Weighted clusters for the spin-1/2 Heisenberg model in a field on the anisotropic kagome lattice, J = (1, 0.8), h = 1.2

Spins 1/2 sit on the infinite anisotropic kagome lattice. Its 2D cell has three sites (A, B1, B2), and B1(0,1) is B1 shifted by (0,1) cells. Each cell's six bonds form two symmetry classes:
class 1, J₁ = 1: A–B1, A–B1(0,1), A–B2, A–B2(−1,1) (making a connected net)
class 2, J₂ = 0.8: B1–B2, B1–B2(−1,0) (making chains)
H = Σ J Sᵢ·Sⱼ − h Σ Sᶻᵢ counts each bond once, with h = 1.2 and ħ = 1. Bound the ground-state energy per site, e.

Bounds are rounded outwards (lower ones down, upper ones up), and the levels in the term-by-term sum down. Unless stated otherwise, gaps and percentages come from the printed numbers.

Let c₁, c₂ be the means of ⟨S·S⟩ over each class and m(A), m(B) those of ⟨Sᶻ⟩ over each letter's sites. Then e = (4/3)c₁ + (8/15)c₂ − 0.4 m(A) − 0.8 m(B). Let each bond take the field 0.3 |J| from an A site and (1/3)|J| from a B site. One bond splits by its total Sᶻ, with levels −0.25 ± √(0.5² + (1/60)²), −1/15, 17/30 in class 1; −0.6, 0.2, −1/15, 7/15 in class 2. Term by term, e ≥ −(4/3) × 0.7503 − (2/3) × 0.6 = −1.4004.

Any state bounds e from above. These repeat a unit along the given cell vectors, perhaps with commuting or disjoint gates on top, so that interval arithmetic can evaluate them on the infinite lattice.
optimized unit | repeated by | e ≤
three unentangled spins | (1,0) (0,1) | −0.4033
three spins with 6 commuting gates exp(−iθSᶻSᶻ), one a bond, in local axes | (1,0) (0,1) | −0.5432
one 15-site cluster | (2,−3) (1,1) | −0.5305
one 15-site cluster joined by two 4-site and one 3-site gate | (2,−3) (1,1) | −0.5629

For Anderson's cluster bound, spread one cell's total couplings, 4 for c₁, 1.6 for c₂, −1.2 for m(A) and −2.4 for m(B), over the matching terms in a cluster, to make an operator W. Averaged over its symmetry copies, ⟨W⟩ = 3e in the ground state, so e ≥ λ/3 for its lowest eigenvalue λ. The weights can be tuned, and other terms added with weights that cancel over equivalent places, since neither changes that average. These are six of 50 clusters tried with tuned weights, each the best trade-off of bound and simplicity in its size range, except V, picked as a weaker contrast:
I, A with its four neighbours: A, B1, B2, B1(0,1), B2(−1,1)
II, A with its four neighbours and two further sites: A, B1, B2, B1(0,1), B2(−1,1), B1(−1,1), A(−1,1)
III, B1 with its four neighbours and four further sites: B1, A, A(0,−1), B2, B2(−1,0), B2(0,−1), B2(−1,1), B1(0,1), B1(0,−1)
IV, B1 with its four neighbours and six further sites: B1, A, A(0,−1), B2, B2(−1,0), B2(0,−1), B2(−1,1), B1(0,1), B1(0,−1), A(−1,1), A(1,−2)
V, a hexagon with its six neighbours: A, B2, B1(1,0), A(1,0), B2(0,1), B1(0,1), A(0,1), A(1,−1), B1, B2(1,0), B1(1,1), B2(−1,1)
VI, a triangle with its six neighbours and five further sites: A, B1, B2, A(0,−1), A(1,−1), B2(0,−1), B1(1,−1), A(1,−2), B1(1,0), B2(−1,0), B1(0,1), B2(−1,1), B1(0,−1), B2(1,−1)

The table has certified lower bounds on e, with the number of free weights in brackets. The gap is from a row's best bound to the best trial state's energy, relative to that energy's magnitude, 0.5629.
cluster | sites | bonds by class | equal weights | tuned weights | added pair terms | added three-site terms | gap | seconds
I | 5 | 4+2 | −0.6156 | none free | none free | none free | 9.4% | <0.1
II | 7 | 6+3 | −0.6514 | −0.5914 (12) | −0.5860 (32) | −0.5834 (77) | 3.6% | 0.9
III | 9 | 8+4 | −0.6098 | −0.5831 (7) | −0.5823 (19) | −0.5804 (46) | 3.1% | 2
IV | 11 | 10+4 | −0.6771 | −0.5806 (9) | −0.5782 (35) | −0.5762 (133) | 2.4% | 16
V | 12 | 12+6 | −0.6250 | −0.5829 (5) | −0.5817 (15) | −0.5802 (41) | 3.1% | 10
VI | 14 | 14+7 | −0.6171 | −0.5768 (16) | −0.5746 (74) | not run | 2.1% | 38
On VI, tuned weights close 74% of the gap from −0.6171 and added pair terms 4.1%. The 11 sites of IV beat the 12 of V by 0.004.

Number the sites of IV from 1 to 11. Each row's terms share its weight evenly.
for | terms | equal weight | mean in a ground state of that W | tuned weight
c₁ | 1–2, 1–3 | 0.8 | −0.409 | 1.727
c₁ | 2–4, 3–5 | 0.8 | −0.400 | 0.747
c₁ | 2–7, 3–6 | 0.8 | −0.057 | 0.78
c₁ | 2–8, 3–9 | 0.8 | −0.304 | 0.553
c₁ | 6–11, 7–10 | 0.8 | −0.666 | 0.193
c₂ | 1–4, 1–5 | 0.8 | 0.166 | 1.179
c₂ | 6–9, 7–8 | 0.8 | −0.215 | 0.421
m(A) | 2, 3 | −0.6 | −0.227 | −1.093
m(A) | 10, 11 | −0.6 | 0.106 | −0.107
m(B) | 1 | −12/35 | 0.250 | −1.321
m(B) | 4, 5 | −24/35 | 0.408 | −0.457
m(B) | 6, 7 | −24/35 | −0.049 | −0.492
m(B) | 8, 9 | −24/35 | 0.388 | −0.13
Equal weights let c₁ be −0.666 on 6–11 but −0.057 on the equivalent 2–7. Tuning gives these two terms the weights 0.097 and 0.39, and both means become −0.326 in a mixture of the tuned W's lowest states. For total Sᶻ = 3/2, 5/2, 7/2, 9/2, 11/2, W's lowest levels are −1.7415, −1.7413, −1.7422, −1.3527, −0.4000, and no other sector goes below the least of them. With these rounded weights, interval Cholesky factorization proves W ≥ −1.7422, so e ≥ −0.5808. The table's −0.5806 comes from a separate certificate, with the weights tuned to seven decimals.

That optimum still tells apart operators that the lattice makes equivalent. Added terms equalize the sets (a), (b) and (c) in turn, each the best of up to four tried, using four of the 26 further free weights.
set | added terms | mean just before its turn | weight
(a) | SˣSˣ + SʸSʸ on 1–10, 1–11 | −0.003 | 0.046
(a) | SˣSˣ + SʸSʸ on 2–6, 3–7 | −0.032 | −0.08
(a) | SˣSˣ + SʸSʸ on 4–11, 5–10 | 0.031 | 0.034
(b) | SˣSˣ + SʸSʸ on 2–5, 3–4 | 0.023 | −0.053
(b) | SˣSˣ + SʸSʸ on 8–10, 9–11 | 0.084 | 0.053
(c) | SˣSˣ + SʸSʸ on 2–9, 3–8 | −0.052 | 0.023
(c) | SˣSˣ + SʸSʸ on 4–10, 5–11 | −0.106 | −0.023
The 13 earlier weights are now 1.707, 0.72, 0.813, 0.541, 0.219, 1.101, 0.499, −1.084, −0.116, −1.278, −0.401, −0.559, −0.162. With this rounding, W ≥ −1.7376, so e ≥ −0.5792, a gain of 0.0016. With unrounded weights, the three steps bring 57%, 27% and 16% of the gain. The table's −0.5782 comes from a separate certificate, with all 35 free weights tuned to seven decimals.

The best lower bound is the table's entry for VI with added pair terms, whose certificate isn't printed. So −0.5746 ≤ e ≤ −0.5629, which is 0.1596 to 0.1713 below the unentangled state's −0.4033. Diagonalizing 12 sites with periods (2,0) (1,−2) gives an uncertified −0.5777, which the lower bound rules out for the infinite lattice.
uncertified mean | optimum of cluster VI | best trial state | difference × coefficient in e
c₁ | −0.3361 | −0.3506 | −0.0193
c₂ | 0.1608 | 0.1960 | 0.0188
m(A) | −0.1959 | −0.2930 | 0.0388
m(B) | 0.3632 | 0.3965 | −0.0266
The last column adds up to 0.0117, which is cluster VI's gap.

Retuning cluster IV, without added terms, at other values of h gives these bounds, beside its uncertified means:
h | e ≥ | c₁ | c₂ | m(A) | m(B)
0.45 | −0.4682 | −0.27 | −0.13 | −0.12 | 0.19
0.7 | −0.4964 | −0.32 | 0.08 | −0.19 | 0.33
0.95 | −0.5374 | −0.33 | 0.13 | −0.20 | 0.35
1.45 | −0.6265 | −0.31 | 0.12 | −0.13 | 0.35
1.7 | −0.6756 | −0.28 | 0.10 | −0.07 | 0.34
2.2 | −0.7890 | −0.22 | 0.10 | 0.05 | 0.35
Used as a trial state at another h, the original ground state has energy e + (−(1/3)m(A) − (2/3)m(B))(h − 1.2), which can't be below that row's bound. Since e ≤ −0.5629, h = 1.7 gives (1/3)m(A) + (2/3)m(B) ≤ (−0.6756 + 0.5629)/(−0.5) ≤ 0.226 and h = 0.7 gives (1/3)m(A) + (2/3)m(B) ≥ (−0.4964 + 0.5629)/0.5 ≥ 0.133.